A quantum dot of 19 unit cubes in four layers

Layer 1:
· · · · ·
· A · · ·
· · · · ·
· · · · ·

Layer 2:
· · · B ·
· C D E ·
· F G H ·
I J K L ·

Layer 3:
· · · · ·
· · · M N
· · O P ·
· Q R · ·

Layer 4:
· · · · ·
· · · · ·
· · · · ·
· · S · ·

Layers are stacked along z, with x to the right and y up the page. Bound the lowest eigenvalue λ of the continuum −∇² in the union of A to S, with ψ = 0 on its surface. Which shared faces matter most to the lower bound?

Bounds are rounded outwards (lower ones down, upper ones up). Gaps and losses come from the printed bounds.

Enlarging the dot lowers λ, so the enclosing 5×4×4 box gives λ ≥ π²(1/25 + 1/16 + 1/16) ≥ 1.628. The ball of the same volume 19, with a radius just under 1.6554, lies lower too (Faber–Krahn), so λ ≥ π²/1.6554² ≥ 3.601. Along a wall-to-wall chord of length ℓ, the kinetic energy is at least π²/ℓ² per unit probability. Summed over the axis-parallel chords through a point, 1/ℓ² is 1/16 + 1/9 + 1/9 = 41/144 in K; 1/16 + 1/9 + 1/4 = 61/144 in E, H and J; 1/9 + 1/9 + 1/4 = 17/36 in C and G; 1/9 + 1/4 + 1/4 = 11/18 in R; 1/4 + 1/4 + 1/4 = 3/4 in M, O and P; 1/16 + 1/16 + 1 = 9/8 in L; and no less in A, B, D, F, I, N, Q and S. So λ ≥ 41π²/144 ≥ 2.810.

A plane section, which costs at least its own lowest level (certified separately), can replace two of the chords. Each cube then pays for its section and for the chord normal to it.

normal | sections and their lower bounds | a cheapest cube | λ ≥
x | BEHLMP, DGKORS 4.48; ACFJQ 8.98; I, N 19.73 | K: 4.48 + π²/16 | 5.09
y | IJKLQRS 4.30; FGHOP 4.69; ACDEMN 8.44; B 19.73 | L: 4.30 + π²/16 | 4.91
z | BCDEFGHIJKL 2.14; MNOPQR 7.87; A, S 19.73 | K: 2.14 + π²/9 | 3.23

The inscribed 3×3×1 box CDEFGHJKL gives λ ≤ 11π²/9 ≤ 12.07. A better trial state mixes the normalized ground states of four boxes, each extended by zero: u₁ on CDEFGHJKL (3×3×1, level 12.07), u₂ on EHMP (1×2×2, level 14.81), u₃ on GHOP (2×1×2, level 14.81) and u₄ on GKOR (1×2×2, level 14.81). Where they overlap, (∫uᵢuⱼ, ∫∇uᵢ·∇uⱼ) is (0.174, 0.812) for u₁u₂; (0.348, 1.63) for u₁u₃ and u₁u₄; (0.360, 2.67) for u₂u₃ and u₃u₄. These are rounded to the safe side, and ψ = 10u₁ + 3u₂ + 5u₃ + 5u₄ has ∫ψ² ≥ 267.84 and ∫|∇ψ|² ≤ 2669.11, so λ ≤ 9.966.

Hersch's method gives each shared face its own number p, and adds p∫ψ² over that face to the energy on one side and −p∫ψ² on the other, which changes nothing in total. Each cube then separates into intervals with these Robin coefficients at their ends (∞ at walls), and λ is at least the lowest cube's level. The table gives each interval's two coefficients and its ground state, with rounded constants and coordinates measured within the cube, and adds up the exact levels, each rounded down.

cube | x ends: ground state | y | z | level ≥
A | (∞, ∞): sin(πx) | (∞, ∞): sin(πy) | (∞, −3.5): sinh(3.49z) | 9.86 + 9.86 − 12.21 = 7.51
B | (∞, ∞): sin(πx) | (−3.5, ∞): sinh(3.49(1−y)) | (∞, ∞): sin(πz) | 9.86 − 12.21 + 9.86 = 7.51
C | (∞, −0.8): sin(0.759x) | (−0.9, ∞): sin(0.542(1−y)) | (3.5, ∞): sin(2.52(1−z)) | 0.57 + 0.29 + 6.34 = 7.20
D | (0.8, −0.8): exp(0.8x) | (−1.6, ∞): sinh(1.43(1−y)) | (∞, ∞): sin(πz) | −0.64 − 2.04 + 9.86 = 7.18
E | (0.8, ∞): sin(1.96(1−x)) | (−0.8, 3.5): sinh(0.230(1−y) + 0.066) | (∞, 0.4): sin(1.79z) | 3.83 − 0.06 + 3.20 = 6.97
F | (∞, −1.6): sinh(1.43x) | (−0.8, 0.9): sinh(0.775(1−y) + 1.3) | (∞, ∞): sin(πz) | −2.04 − 0.61 + 9.86 = 7.21
G | (1.6, 0.3): cos(1.18x − 0.93) | (0.5, 1.6): cos(1.27y − 0.37) | (∞, 0.9): sin(1.99z) | 1.39 + 1.62 + 3.97 = 6.98
H | (−0.3, ∞): sin(1.35(1−x)) | (1.4, 0.8): cos(1.34y − 0.81) | (∞, 0.5): sin(1.84z) | 1.82 + 1.80 + 3.37 = 6.99
I | (∞, −3.5): sinh(3.49x) | (∞, ∞): sin(πy) | (∞, ∞): sin(πz) | −12.21 + 9.86 + 9.86 = 7.51
J | (3.5, −1): sinh(0.745x + 0.22) | (∞, 0.8): sin(1.96y) | (∞, 0.7): sin(1.92z) | −0.56 + 3.83 + 3.68 = 6.95
K | (1, 1.4): cos(1.40x − 0.62) | (∞, −0.5): sin(1.17y) | (∞, 0.7): sin(1.92z) | 1.96 + 1.35 + 3.68 = 6.99
L | (−1.4, ∞): sinh(1.14(1−x)) | (∞, −1.4): sinh(1.14y) | (∞, ∞): sin(πz) | −1.31 − 1.31 + 9.86 = 7.24
M | (∞, 3.5): sin(2.52x) | (−1.3, ∞): sinh(0.978(1−y)) | (−0.4, ∞): sin(1.26(1−z)) | 6.34 − 0.96 + 1.59 = 6.97
N | (−3.5, ∞): sinh(3.49(1−x)) | (∞, ∞): sin(πy) | (∞, ∞): sin(πz) | −12.21 + 9.86 + 9.86 = 7.51
O | (∞, 0.6): sin(1.88x) | (0.4, ∞): sin(1.79(1−y)) | (−0.9, ∞): sin(0.542(1−z)) | 3.53 + 3.20 + 0.29 = 7.02
P | (−0.6, ∞): sin(1.05(1−x)) | (∞, 1.3): sin(2.12y) | (−0.5, ∞): sin(1.17(1−z)) | 1.10 + 4.49 + 1.35 = 6.94
Q | (∞, −2): sinh(1.92x) | (∞, ∞): sin(πy) | (−0.7, ∞): sin(0.921(1−z)) | −3.67 + 9.86 + 0.84 = 7.03
R | (2, ∞): sin(2.29(1−x)) | (∞, −0.4): sin(1.26y) | (−0.7, 3.5): sin(0.424(1−z) + 0.12) | 5.23 + 1.59 + 0.17 = 6.99
S | (∞, ∞): sin(πx) | (∞, ∞): sin(πy) | (−3.5, ∞): sinh(3.49(1−z)) | 9.86 + 9.86 − 12.21 = 7.51

Hence λ ≥ 6.94, set by P, which beats the planes' 5.09. Subdividing tightens this. Each row below uses the optimal p on its grid for the lower bound, and Rayleigh–Ritz with piecewise triquadratic functions for the upper one. Graded parts grow as 1:3:5 from both ends.

parts per side | numbers p | functions | lower | upper | gap/upper | time
1 | 26 | 53 | 7.02 | 8.58 | 18% | 8 ms
2 equal | 332 | 771 | 7.50 | 8.36 | 10% | 40 ms
4 equal | 3152 | 7847 | 7.84 | 8.27 | 5.2% | 0.5 s
4 graded | 3152 | 7847 | 7.95 | 8.24 | 3.5% | 0.6 s
6 graded | 11196 | 28523 | 8.07 | 8.22 | 1.8% | 6.5 s

The undivided cubes give 7.029 with optimal p. Here one face at a time is held at p = 0, a plain Neumann cut, and the others are re-optimized.

face | size of its best p | λ ≥ | loss
G–O | 0.89 | 6.714 | 0.315
F–G | 1.70 | 6.736 | 0.293
D–G | 1.63 | 6.742 | 0.287
Q–R | 1.95 | 6.764 | 0.265
M–N | 3.57 | 6.849 | 0.180
M–P | 1.25 | 6.884 | 0.145
H–L | 1.46 | 6.895 | 0.134
K–L | 1.41 | 6.907 | 0.122
R–S | 3.57 | 6.912 | 0.117
J–K | 0.98 | 6.942 | 0.087
E–H | 0.86 | 6.951 | 0.078
K–R | 0.60 | 6.960 | 0.069
G–K | 0.43 | 6.968 | 0.061
H–P | 0.54 | 6.968 | 0.061

No other face costs more than the last row. The largest p, 3.57 at A–C (tied with four others), isn't the most needed: its two cubes hold 0.4% of the best trial state, and those of G–O hold 40%.